Quantum Max Cut on a graph with 5 vertices and 7 edges

On 5 qubits, hᵢⱼ = (1 − SWAPᵢⱼ)/2 projects on a singlet. Bound the top eigenvalue λ of Σ hᵢⱼ over the 7 edges 1–2, 2–3, 2–4, 2–5, 3–4, 3–5, 4–5.

Bounds are rounded outwards (lower ones down, upper ones up). Percentages come from the printed bounds, and the share of λ that the matching achieves is rounded down.

Any state's score bounds λ from below. A maximum cut, {1,4,5} | {2,3}, misses 2–3, 4–5, and scores 5/2 as a product state. Singlets on the matching 2–5, 3–4 leave 1/4 on the other edges, and score 2 + 5/4 = 3.25.

From above, a star of d edges has Σh ≤ (d+1)/2, so the positive parts of 2⟨h⟩ − 1 form a fractional matching. Its dual, yᵢ + yⱼ ≥ 1 with y = 1/2 on every vertex, gives λ ≤ (7 + 2.5)/2 = 4.75.

Squares of Hermitian operators are nonnegative, and expand by h² = h and {hᵢⱼ, hᵢₖ} = (hᵢⱼ + hᵢₖ − hⱼₖ)/2.
  (9 − 4(h₁₂ + h₂₃ + h₂₄ + h₂₅))² = 81 − 32(h₁₂ + h₂₃ + h₂₄ + h₂₅) − 8(h₁₃ + h₁₄ + h₁₅ + h₃₄ + h₃₅ + h₄₅), weight 1
  (3 − 2(h₃₄ + h₃₅ + h₄₅))² = 9 − 6(h₃₄ + h₃₅ + h₄₅), weight 4
The weighted sum is ≥ 0, with constant 81 + 4×9 = 117. Dropping non-edges, each coefficient of −h should reach 32:
  1–2: 32
  2–3, 2–4, 2–5: 32
  3–4, 3–5, 4–5: 8 + 4×6 = 32
So λ ≤ 117/32 < 3.6563.

Diagonalization certifies 3.49999 ≤ λ ≤ 3.50001. Measured from the lower end, the stars are 36% off and these squares 4.5%. At level k of a hierarchy, a semidefinite program finds the best sum of squares of degree-k polynomials in Paulis or swaps:
  Pauli level 1 (4 moments): λ ≤ 4.0001, 14% off
  swap level 1 (8 moments): λ ≤ 3.50001, <0.001% off
  Pauli level 2 (8 moments): λ ≤ 3.50001, <0.001% off
  swap level 2 (8 moments): λ ≤ 3.50001, <0.001% off

Total spin 5/2 scores 0. For each lower total spin S, the top eigenvalue, and its bound from swap level 1 with ⟨hS²⟩ = S(S+1)⟨h⟩ imposed:
  S = 3/2, irrep [4,1], dimension 5 − 1 = 4: 2.5; bound 2.501
  S = 1/2, irrep [3,2], dimension 10 − 5 = 5: 3.5; bound 3.501
Only S = 1/2 has a bound reaching λ.

By the printed squares alone, the matching achieves 3.25/3.6563 ≥ 88.8% of λ.